Stark shift of trifluoromethanol at 150 kV/cm

Treat trifluoromethanol (SMILES OC(F)(F)F) as a rigid rotor with principal axes a, b and c, ignoring nuclear spin. Its calculated dipole (B3LYP/def2-SVPD) is 0.92 D along the a axis, 1.77 D along the b axis and 0.06 D along the c axis. With no angular momentum about the field, a state is a function of the field's direction n = (x, y, z) in the frame (a, b, c). In GHz, with its rounded rotational constants, a coupling of 0.5034 per D·kV/cm and L = −i n×∇ on the unit sphere,

H = 5.698 L_x² + 5.62 L_y² + 5.597 L_z² − 69x − 134y − 5z.

Bound its lowest eigenvalue E, and how well 150 kV/cm orients the dipole. All claims are about this model, not about experiment.

Bounds, including derived ones and any figure marked "at least", are rounded outwards (lower ones down, upper ones up), and the field term's minimum is rounded down. Gaps and percentages come from the printed bounds.

The field term alone gives E ≥ −150.805. To use the kinetic energy, take Barta's bound E ≥ min Hψ/ψ with ψ = exp(k·n). The linear part of this local energy is (11.217k_x − 69)x + (11.295k_y − 134)y + (11.318k_z − 5)z, and the rest is −5.698(n×k)_x² − 5.62(n×k)_y² − 5.597(n×k)_z². Cancelling the linear part, with k ≈ (6.15, 11.9, 0.442), proves E ≥ −1016, worse than before. The better choice k = (1.55, 3, 0.112) has

Hψ/ψ ≈ −51.614x − 100.115y − 3.732z − 50.443x² + 52.052xy + 1.951xz − 13.518y² + 3.829yz − 64.784z².

Add 64.87(x² + y² + z² − 1), which is zero, and complete the squares:

14.43(x + 1.804y + 0.06763z − 1.789)² + 4.4(y + 0.0351z − 0.7957)² + 0.01455(z + 0.1348)² − 113.82.

Done in exact fractions, this gives E ≥ −113.83.

From above, k = (1.68, 3.25, 0.12) has |⟨n⟩| = coth 2|k| − 1/(2|k|) = 0.86340772, with |k| = 3.6605054, and energy (0.86340772/3.6605054)(5.6085·1.68² + 5.6475·3.25² + 5.659·0.12² − 69·1.68 − 134·3.25 − 5·0.12). Hence E ≤ −112.382.

For a convergent ladder, keep the spherical harmonics up to J, and within the rest replace the field term by its minimum, about −150.805. That lowers H and leaves only shell J + 1 coupled; higher shells lie above 5.597(J + 2)(J + 3) − 150.805. At J = 0 the coupled levels solve E = −69²/[3(−139.6 − E)] − 134²/[3(−139.5 − E)] − 5²/[3(−139.5 − E)], and the bound is the least of all these.

J | lower | Ritz (upper) | gap/|E| | time
0 | −182 | 0 | 162% | 6 ms
1 | −164 | −81 | 74% | 6 ms
2 | −138 | −104 | 30% | 6 ms
3 | −116.4 | −111.0 | 4.8% | 6 ms
4 | −112.65 | −112.27 | 0.34% | 7 ms
5 | −112.446 | −112.426 | 0.018% | 9 ms
6 | −112.43700 | −112.43630 | 0.00062% | 10 ms
7 | −112.43676 | −112.43674 | 1.8×10⁻⁵% | 10 ms
8 | −112.43676 | −112.43675 | 8.9×10⁻⁶% | 20 ms

So the exponentials miss E by 1.2% from below and 0.049% from above, and the ladder passes them at J = 4 and J = 5. Second-order perturbation theory, −(69²/11.217 + 134²/11.295 + 5²/11.318)/3 = −672, is too low by at least 550. Harmonic libration about the field, with quanta 41.09 and 41.40, gives half their sum less 150.805, or −109.6, too high by at least 2.8. Taken alone, the dipole along a gives [−44.069, −44.068], the dipole along b gives [−97.978, −97.977] and the dipole along c gives [−0.70445, −0.70444]; their sum is too low by at least 30.

E is concave in the field, and its slope against the relative field is −√(69² + 134² + 5²)⟨cos⟩, for the angle between dipole and field. At 148.5 and 151.5 kV/cm it is at least −111.1358 and −113.7389, against at most −112.4367 midway. So (−111.1358 + 112.4367)/0.01 ≤ √(69² + 134² + 5²)⟨cos⟩ ≤ (−112.4367 + 113.7389)/0.01, and for trifluoromethanol ⟨cos⟩ lies in [0.86263, 0.86351]. The last Ritz state has ⟨n⟩ = (0.395, 0.767, 0.029), uncertified, for a dipole along (0.458, 0.889, 0.033). The next eigenvalue of this H, 11.217 above E without a field, lies in [−71.21290, −71.21289] by the last row's matrices, which is 41.2238 to 41.2239 above it.

Gaps and ratios use the printed bounds unless stated. Intermediate decimals and uncertified values are each rounded from full precision. The comparisons with E use the table's best bounds, which are tighter than the worked exponentials'.